Four-photon Rabi model with a Kerr term: can a converged truncation be trusted?

A doublet (σz = ±1, σ₊ = σ₋† = |↑⟩⟨↓|) couples to an untruncated oscillator a. In units of a's quantum,
H = a†a + 0.5σz + 0.0036a†²a² + 0.002(a⁴ + a†⁴)(σ₊ + σ₋).
Among the states that H connects to |2,↓⟩ (two quanta), the lowest level seems to settle when a few are kept. Is that plateau the sector's ground energy?

Bounds are rounded outwards (lower ones down, upper ones up).

a⁴σ₊ annihilates |2,↓⟩, and a†⁴σ₊ and a†⁴σ₋ alternately generate |2,↓⟩, |6,↑⟩, |10,↓⟩, |14,↑⟩, |18,↓⟩, …. In this chain d(n) = ⟨n|H|n⟩ and β(n) = ⟨n−1|H|n⟩², counting sites from 0.
|8j+2,↓⟩: d(2j) = (8j+2) − 0.5 + 0.0036(8j+2)(8j+1) = 0.2304j² + 8.0864j + 1.5072, β(2j) = 0.000004(8j+2)(8j+1)(8j)(8j−1).
|8j+6,↑⟩: d(2j+1) = (8j+6) + 0.5 + 0.0036(8j+6)(8j+5) = 0.2304j² + 8.3168j + 6.608, β(2j+1) = 0.000004(8j+6)(8j+5)(8j+4)(8j+3).
Thus d = 1.5072, 6.608, 9.824, 15.1552, 18.6016, 24.1632, 27.84, 33.632, … and β = 0, 0.00144, 0.02016, 0.096096, 0.29376, 0.70224, 1.4352, 2.63088, ….

Cut after sites 1, 2, 3, 4, 6 and 8, the chain gives the upper bounds 1.50691771, 1.50691758, 1.50691758, 1.50691758, 1.50691758 and 1.50691758.

Further along, a flat wave of alternating sign has about this energy:
n | (d(n) + d(n+1))/2 | β(n+1) | β(n+2) | mean d minus both √β
2 | 12.4896 | 0.096096 | 0.29376 | 11.6
10 | 50.8256 | 15.66576 | 22.1088 | 42.2
40 | 260.2496 | 2928.75792 | 3224.19552 | 149
200 | 3128.2176 | 1675569.73584 | 1709143.10496 | 526
1000 | 61704.8576 | 1028615621.47344 | 1032731622.64416 | −2503
4000 | 938007.2576 | 262439033877.88944 | 262701497498.51616 | −86825

Far out, d grows as 0.2304j² and √β as 0.128j². Put the amplitudes 1, −1, … on the 20 sites from n = 2j, which have 19 links between them. The energy is (Σd − 2Σ√β)/20:
j | Σd | Σ√β ≥ | energy ≤
100 | 67581.024 | 26862.92 | 692.8
500 | 1255702.624 | 620392.52 | 745.9
1000 | 4814454.624 | 2456704.52 | −4947.7
2000 | 18843958.624 | 9777328.52 | −35534.9
10000 | 462855990.624 | 243446320.52 | −1201832.5
Its leading term is (0.2304 − 38·0.128/20)j² ≈ −0.0128j², which tends to −∞. So H has no lower bound in this sector, and 1.50691758 is not a ground-state energy.

Longer cuts give 1.50691758 after site 420, −199.47 after site 700 and −6477 after site 1400.